Hydrogen in a hard sphere with a magnetic field

In atomic units and without spin, H = ½(p + A)² − 1/r, with A = 0.25(−y, x, 0), in the continuum ball r < 4, with ψ = 0 at its wall. Enclose E, the lowest level with L_z = 0 and even parity in z. Levels are counted within that sector.

Bounds are rounded outwards (lower ones and floors down, upper ones up). Gaps come from the printed numbers.

Split off U = 0.03125(x² + y²), which is at least 0 in the ball. The rest, including 0.25L_z, separates, and local energies bound its first levels:
level | orbital | at least
1 | 1s | −0.4833
2 | 2s | 0.4202
3 | 3d | 0.6213

Try f = (4 − r)Y(0, 0), where Y(ℓ, m) are normalized spherical harmonics with Condon–Shortley signs.
  (x² + y²)Y(0, 0) = r²[(2/3)Y(0, 0) − (2√5/15)Y(2, 0)], and ⟨r²⟩ = 32/7.
With ⟨½p²⟩ = 5/16 and ⟨1/r⟩ = 5/8, E ≤ 0.3125 − 0.625 + 2/21 ≤ −0.2172, and the variance is 0.2213. Temple's bound E ≥ ⟨H⟩ − variance/(ρ − ⟨H⟩) needs a floor ρ under level 2 but above ⟨H⟩, and 0.4202 is one.

To raise it, replace U by sU, so that every level rises with s. A floor ρ for one level then stays valid at larger s. There, each negative root of (H − ρ)v = μ(H − ρ)²v in a basis gives a floor ρ + 1/μ for one of the levels below (Lehmann). With 56 polynomials, and each s chosen beforehand from their Ritz values:
s | floor used | new floors, from level 1 | seconds, given the matrices
1 | 0.6213 for level 3 | −0.4388, 0.5214 | 0.003
With ρ = 0.5214 as the floor for level 2, the single function f gives E ≥ −0.21726 − 0.2213/0.7387 ≥ −0.52. Three orthogonal functions, each normalized, do better:
function | row of H | row of H² | coefficient
(4 − r)Y(0, 0) | −0.217, 0.394, −0.051 | 0.2685, 0.0955, −0.0535 | 10
(4 − r)(r − 2)Y(0, 0) | 0.394, 0.549, −0.054 | 0.0955, 1.1851, −0.1389 | −1
r²(4 − r)Y(2, 0) | −0.051, −0.054, 0.871 | −0.0535, −0.1389, 1.3915 | 1
That mixture has ⟨H⟩ ≈ −29.072/102 ≈ −0.285, ⟨H²⟩ ≈ 26.7244/102 ≈ 0.2620 and variance 0.181, so −0.51 ≤ E ≤ −0.28.

Lehmann's lower bound is Temple's for the best mixture. Here it and Ritz's upper bound use polynomials in r, x, y and z that vanish at the wall, and Δ ≈ 0.960 is the distance to level 2.
degree | functions | Lehmann from 0.4202 | Lehmann from 0.5214 | Ritz | gap/Δ | seconds, given the matrices
1 | 1 | −0.57 | −0.52 | −0.21 | 0.32 | 0.004
2 | 2 | −0.54 | −0.51 | −0.38 | 0.14 | 0.004
3 | 4 | −0.490 | −0.480 | −0.432 | 0.050 | 0.004
4 | 6 | −0.4430 | −0.43903 | −0.43842 | 6.4e-4 | 0.003
5 | 9 | −0.43901 | −0.43893 | −0.43875 | 1.9e-4 | 0.003
7 | 16 | −0.43877204 | −0.43877193 | −0.43877152 | 4.3e-7 | 0.003

The best function has ⟨x² + y²⟩ ≈ 1.34 (f has 3.05), and its largest weights are 0.99944 on Y(0, 0), 5.5e-4 on Y(2, 0) and 3.1e-7 on Y(4, 0) (uncertified).

Scaling the applied field:
factor | steps in s | level 2's floor before | after | lower | upper
0.1 | 0 | 0.4202 | 0.4202 | −0.482793 | −0.482792
0.3 | 0 | 0.4202 | 0.4202 | −0.479034 | −0.479033
0.7 | 0 | 0.4202 | 0.4202 | −0.460802 | −0.460800
1 | 1 | 0.4202 | 0.5214 | −0.438772 | −0.438771
1.3 | 1 | 0.4202 | 0.5748 | −0.410803 | −0.410802